Temple and Schur bounds for Mn₅ as a 5-site fragment of the face-centred cubic lattice

All 5 sites are Mn³⁺ (s = 2). H = Σ J Sᵢ·Sⱼ over 5 bonds (model values, cm⁻¹):
J = 8 on 1–4
J = 6 on 2–4, 4–5
J = 5 on 1–3, 3–4
Bound E(S), the lowest energy of total spin S, and find the ground state's spin.

Bounds are rounded outwards (lower ones down, upper ones up), and the squared elements w and the terms of Schur's sum are rounded up. Errors and differences come from the printed numbers.

With S(…) summing spins, H is H₀ = 5 S₁·S₃ + 6 S(1,2,3,5)·S₄ plus V = 2 S₁·S₄ − S₃·S₄. If S(1,3), S(1,3,5) and S(1,2,3,5) have spins a, b and c, H₀ has Kambe's levels ε = 2.5 a(a+1) − 3 c(c+1) + 3 S(S+1) − 48. Piece by piece,
  2 S₁·S₄ ≥ −2×2×(2 + 1) = −12
  −S₃·S₄ ≥ −2×2 = −4
So V ≥ −12 − 4 = −16.

By Weyl, a sector's nth level is at least its nth ε − 16; ρ is this bound for n = 2. Its first Kambe state has ⟨H⟩ = η ≥ E, where each bond of V adds J × projection factors × the dot product of the groups it joins. V's squared elements w to other states follow from 6j symbols, and only nonzero ones are listed. Temple gives E ≥ η − Σw/(ρ − η) if η < ρ. The Schur complement gives E ≥ L if L < ρ and Σ w/(ε − 16 − L) ≤ η − L.

S = 4, 64 multiplets: (a, b, c) = (2, 4, 6) at ε = −99, (3, 4, 6) at −84, (3, 5, 6) at −84, (1, 3, 5) at −73, …
  η = −99 + 2×(1/6)×(−14) − 1×(1/6)×(−14) = −304/3, between −101.334 and −101.333, and ρ = −100.
  To (3, 4, 6) at −84: w = (2 + 1)²×56/45 = 11.2
  To (3, 5, 6) at −84: w = (2 + 1)²×8/15 = 4.8
  To (1, 3, 5) at −73: w = (2 + 1)²×182/55 < 29.79
  To (2, 3, 5) at −63: w = (2 − 1)²×13/33 < 0.394
  To (2, 4, 5) at −63: w = (2 − 1)²×13/99 < 0.1314
  To (3, 3, 5) at −48: w = (2 + 1)²×104/3465 < 0.2702
  To (3, 4, 5) at −48: w = (2 + 1)²×104/3465 < 0.2702
  To (3, 5, 5) at −48: w = (2 + 1)²×16/3465 < 0.04156
  Temple: E ≥ −101.334 − 46.89736/1.333 ≥ −136.52, worse than Weyl's −115.
  Schur: L = −105.87 works, as 11.2/5.87 + 4.8/5.87 + 29.79/16.87 + 0.394/26.87 + 0.1314/26.87 + 0.2702/41.87 + 0.2702/41.87 + 0.04156/41.87 ≤ 1.909 + 0.818 + 1.766 + 0.015 + 0.005 + 0.007 + 0.007 + 0.001 = 4.528 ≤ 4.536.

S = 5, 51 multiplets: (a, b, c) = (3, 5, 7) at ε = −96, (4, 5, 7) at −76, (4, 6, 7) at −76, (2, 4, 6) at −69, …
  η = −96 + 2×(3/14)×(−16) − 1×(3/14)×(−16) = −696/7, between −99.4286 and −99.4285, and ρ = −92.
  To (4, 5, 7) at −76: w = (2 + 1)²×64/147 < 3.9184
  To (4, 6, 7) at −76: w = (2 + 1)²×32/147 < 1.9592
  To (2, 4, 6) at −69: w = (2 + 1)²×1800/637 < 25.432
  To (3, 4, 6) at −54: w = (2 − 1)²×45/91 < 0.49451
  To (3, 5, 6) at −54: w = (2 − 1)²×135/637 < 0.21194
  To (4, 4, 6) at −34: w = (2 + 1)²×45/7007 < 0.0578
  To (4, 5, 6) at −34: w = (2 + 1)²×5/637 < 0.070644
  To (4, 6, 6) at −34: w = (2 + 1)²×10/7007 < 0.012845
  Temple: E ≥ −99.4286 − 32.157339/7.4285 ≥ −103.76.
  Schur: L = −101.6 works, as 3.9184/9.6 + 1.9592/9.6 + 25.432/16.6 + 0.49451/31.6 + 0.21194/31.6 + 0.0578/51.6 + 0.070644/51.6 + 0.012845/51.6 ≤ 0.4082 + 0.2041 + 1.5321 + 0.0157 + 0.0068 + 0.0012 + 0.0014 + 0.0003 = 2.1698 ≤ 2.1714.

S = 3, 70 multiplets: (a, b, c) = (1, 3, 5) at ε = −97, (2, 3, 5) at −87, (2, 4, 5) at −87, (0, 2, 4) at −72, …
  η = −97 + 2×(1/10)×(−12) − 1×(1/10)×(−12) = −98.2, and ρ = −103.
  To (2, 3, 5) at −87: w = (2 + 1)²×378/125 = 27.216
  To (2, 4, 5) at −87: w = (2 + 1)²×126/125 = 9.072
  To (0, 2, 4) at −72: w = (2 + 1)²×44/15 = 26.4
  To (1, 2, 4) at −67: w = (2 − 1)²×11/45 < 0.24445
  To (1, 3, 4) at −67: w = (2 − 1)²×11/225 < 0.048889
  To (2, 2, 4) at −57: w = (2 + 1)²×11/75 = 1.32
  To (2, 3, 4) at −57: w = (2 + 1)²×77/750 = 0.924
  To (2, 4, 4) at −57: w = (2 + 1)²×3/250 = 0.108
  Temple fails, as η ≥ ρ.
  Schur: L = −107.57 works, as 27.216/4.57 + 9.072/4.57 + 26.4/19.57 + 0.24445/24.57 + 0.048889/24.57 + 1.32/34.57 + 0.924/34.57 + 0.108/34.57 ≤ 5.9554 + 1.9852 + 1.3491 + 0.01 + 0.002 + 0.0382 + 0.0268 + 0.0032 = 9.3699 ≤ 9.37.

S = 6, 35 multiplets: (a, b, c) = (4, 6, 8) at ε = −88, (3, 5, 7) at −60, (4, 5, 7) at −40, (4, 6, 7) at −40, …
  η = −88 + 2×(1/4)×(−18) − 1×(1/4)×(−18) = −92.5, and ρ = −76.
  To (3, 5, 7) at −60: w = (2 + 1)²×17/10 = 15.3
  To (4, 5, 7) at −40: w = (2 − 1)²×17/30 < 0.5667
  To (4, 6, 7) at −40: w = (2 − 1)²×17/60 < 0.2834
  Temple: E ≥ −92.5 − 16.1501/16.5 ≥ −93.48.
  Schur: L = −93.41 works, as 15.3/17.41 + 0.5667/37.41 + 0.2834/37.41 ≤ 0.879 + 0.016 + 0.008 = 0.903 ≤ 0.91.

Diagonalization certifies −103.40713 ≤ E(4) ≤ −103.40712. Errors from that upper end, relative to η − E ≈ −101.333 + 103.40712 = 2.07412, with Schur and Ritz keeping the lowest Kambe states exactly:
  Weyl: ≥ −115 (559%)
  Temple: ≥ −136.52 (1596%)
  1 state: ≥ −105.87 (119%), ≤ −101.333 (100%)
  3 states: ≥ −104.26 (41%), ≤ −102.36 (50%)
  7 states: ≥ −103.448 (2.0%), ≤ −103.330 (3.7%)
  9 states: ≥ −103.424 (0.81%), ≤ −103.359 (2.3%)
  18 states: ≥ −103.40740 (0.013%), ≤ −103.4059 (0.059%)
Second-order perturbation theory, −101.333 − 11.2/15 − 4.8/15 − 29.79/26 − 0.394/36 − 0.1314/36 − 0.2702/51 − 0.2702/51 − 0.04156/51 ≈ −103.57, is too low by 7.9% of η − E.

For other spins Weyl gives E(2) ≥ −106 from (0, 2, 4), E(1) ≥ −94 from (0, 2, 3), E(0) ≥ −82 from (0, 2, 2), and no less for the rest. That leaves S = 2, 3 and 4 open. With every sector diagonalized, E(4) ≤ −103.40712 and any other spin has E ≥ −102.242, so 4 is lowest, by at least 1.16512 cm⁻¹.